Casimir bounds for Cr₆Mn₂ as an 8-site fragment of the kagome lattice

Sites 1, 3, 4, 5, 6, 8 are Cr³⁺ (s = 3/2); sites 2, 7 are Mn²⁺ (s = 5/2). H = Σ J Sᵢ·Sⱼ over 10 bonds (model values, cm⁻¹):
J = 20 on 1–4, 5–8
J = 12 on 1–2, 7–8
J = 8 on 2–3, 2–4, 3–5, 4–6, 5–7, 6–7
Bound E₀, the lowest of its 147,456 energies, by splitting H into solvable pieces.

Bounds are rounded outwards (lower ones down, upper ones up). Gaps, the slack and its shares come from the printed numbers.

If H is a sum of pieces, E₀ is at least the sum of their lowest eigenvalues. S(A) sums the spins on the sites A, so S(A)² = Σ s(s+1) + 2Σ Sᵢ·Sⱼ. Two such spins of sizes a and b, coupled to c (written a ⊗ b → c), have S(A)·S(B) = [c(c+1) − a(a+1) − b(b+1)]/2. Images are under (1 8)(2 7)(3 6)(4 5).

Minimizing each bond, E₀ ≥ −2×12×(3/2)×(5/2 + 1) − 2×20×(3/2)×(3/2 + 1) − 4×8×(3/2)×(5/2 + 1) − 2×8×(3/2)×(3/2 + 1) = −504. That would need S₄·S(1,2,6) = −2×3.75 − 5.25 = −12.75, below its minimum −9.75.

A star is a site with some of its neighbours. A linear program shares the couplings among stars:
  12 S₁·S(2,4) ≥ −12×(3/2)×(4 + 1) = −90; likewise S₈·S(5,7)
  8 S₃·S(2,5) ≥ −8×(3/2)×(4 + 1) = −60; likewise S₆·S(4,7)
  8 S₄·S(1,2) ≥ −8×(3/2)×(4 + 1) = −60; likewise S₅·S(7,8)
Pairs in several pieces get their full J: 12 + 8 = 20 on 1–4 (and pairs equivalent by symmetry). So E₀ ≥ −2×90 − 2×60 − 2×60 = −420. No weights do better: ⟨Sᵢ·Sⱼ⟩ = −4.25 on 1–2, 2–4, 5–7, 7–8; −3.25 on 1–4, 5–8; −5.25 on 2–3, 6–7; −2.25 on 3–5, 4–6 obeys all such inequalities at this energy. But it makes S(1,2,4)² = 16.25 + 2×(−2×4.25 − 3.25) = −7.25, below its minimum 0.75.

Adding triangles:
  4 S₁·S(2,4) ≥ −4×(3/2)×(4 + 1) = −30; likewise S₈·S(5,7)
  4 S(1,2,4)² ≥ 4×(1/2)×(3/2) = 3; likewise S(5,7,8)²
  8 S₄·S(1,6) ≥ −8×(3/2)×(3 + 1) = −48; likewise S₅·S(3,8)
  8 S₂·S₃ ≥ −8×(3/2)×(5/2 + 1) = −42; likewise S₆·S₇
Pairs in several pieces get their full J: 8 + 4 = 12 on 1–2; 2×8 + 4 = 20 on 1–4 (and pairs equivalent by symmetry). Subtract the squares' s(s+1) terms, 16×3.75 + 8×8.75 = 130. So E₀ ≥ −2×30 + 2×3 − 2×48 − 2×42 − 130 = −364.

S(A)², S(B)² and S(A)·S(B) commute, so mixed pieces are solvable too, bonded or not:
  8 S₁·S(2,4) + 2 S(2,4)² is least at 3/2 ⊗ 3 → 3/2: 8×(−6) + 2×12 = −24 [2 images]
  4 S₂·S(1,4) + 6 S(1,4)² is least at 5/2 ⊗ 1 → 3/2: 4×(−3.5) + 6×2 = −2 [2 images]
  8 S₃·S(2,5) ≥ −8×(3/2)×(4 + 1) = −60; likewise S₆·S(4,7)
Pairs in several pieces get their full J: 8 + 4 = 12 on 1–2; 12 + 8 = 20 on 1–4; 2×4 = 8 on 2–4 (and pairs equivalent by symmetry). Subtract the squares' s(s+1) terms, 28×3.75 + 4×8.75 = 140. So E₀ ≥ −2×24 − 2×2 − 2×60 − 140 = −312.

Any state's mean energy bounds E₀ from above. A collinear state with 2, 4, 5, 7 down frustrates 2–4, 5–7 and gives −4×45 − 2×30 − 2×18 + 2×30 = −216. In a coupled state Sᵢ acts as gᵢS(A) (projection theorem), with g = 1 at first. Joining A to B adds the energy K times the product S(A)·S(B), where K = Σ J gᵢgⱼ over the bonds between them:
  Align S(1,8) to 3: g = 1/2.
  Align S(2,5) to 4: g = 3/8 for s = 3/2 and 5/8 for s = 5/2.
  Align S(4,7) to 4: g = 3/8 for s = 3/2 and 5/8 for s = 5/2.
  S(4,7) with S₆, 4 ⊗ 3/2 → 5/2: product (8.75 − 20 − 3.75)/2 = −7.5, K = 8×(3/8) + 8×(5/8) = 8, energy −60; g scales by (20 − 7.5)/8.75 = 10/7 and −3/7.
  S(2,5) with S₃, 4 ⊗ 3/2 → 5/2: product (8.75 − 20 − 3.75)/2 = −7.5, K = 8×(5/8) + 8×(3/8) = 8, energy −60; g scales by (20 − 7.5)/8.75 = 10/7 and −3/7.
  S(2,3,5) with S(4,6,7), 5/2 ⊗ 5/2 → 4: product (20 − 8.75 − 8.75)/2 = 1.25, K = 2×8×(15/28)×(25/28) = 375/49, energy 1875/196; g scales by 1/2 and 1/2.
  S(1,8) with S(2…7), 3 ⊗ 4 → 1: product (2 − 12 − 20)/2 = −15, K = 2×12×(25/56)×(1/2) + 2×20×(15/56)×(1/2) = 75/7, energy −1125/7.
So E₀ ≤ −2×60 + 1875/196 − 1125/7 < −271.14, with S = 1.

method | certified E₀ | relative gap to −290.82
10 bonds | ≥ −504.00 | 73%
+ 20 stars | ≥ −420.00 | 44%
+ 2 triangles | ≥ −364.00 | 25%
6 pieces as above | ≥ −312.00 | 7.3%
best mixed pieces found (0.2 s) | ≥ −309.57 | 6.4%
SDP, ⟨O†O⟩ ≥ 0 for O linear in the spins (16 moments, <0.1 s) | ≥ −356.16 | 22%
SDP, O quadratic (230 moments, <0.1 s) | ≥ −296.64 | 2.0%
collinear | ≤ −216.00 | 26%
coupled | ≤ −271.14 | 6.8%
matrix-product state (56 multiplets kept, S = 1, 0.8 s) | ≤ −290.82 | 0

Uncertified ⟨Sᵢ·Sⱼ⟩, averaged over images, in the matrix-product state (coupled state in brackets): −3.42 (−3.35) on 1–2, −2.55 (−2.01) on 1–4, −4.73 (−4.69) on 2–3, 0.52 (0.60) on 2–4, −2.46 (−2.81) on 3–5. The last split's slack, −290.82 + 312 = 21.18, divides among its pieces by how far their means in that state (from unrounded correlations) exceed their minima:
piece | mean | minimum | share with images
4 S₂·S(1,4) + 6 S(1,4)² | 2.77 | −2 | 45%
8 S₁·S(2,4) + 2 S(2,4)² | −20.7 | −24 | 31%
8 S₃·S(2,5) | −57.5 | −60 | 24%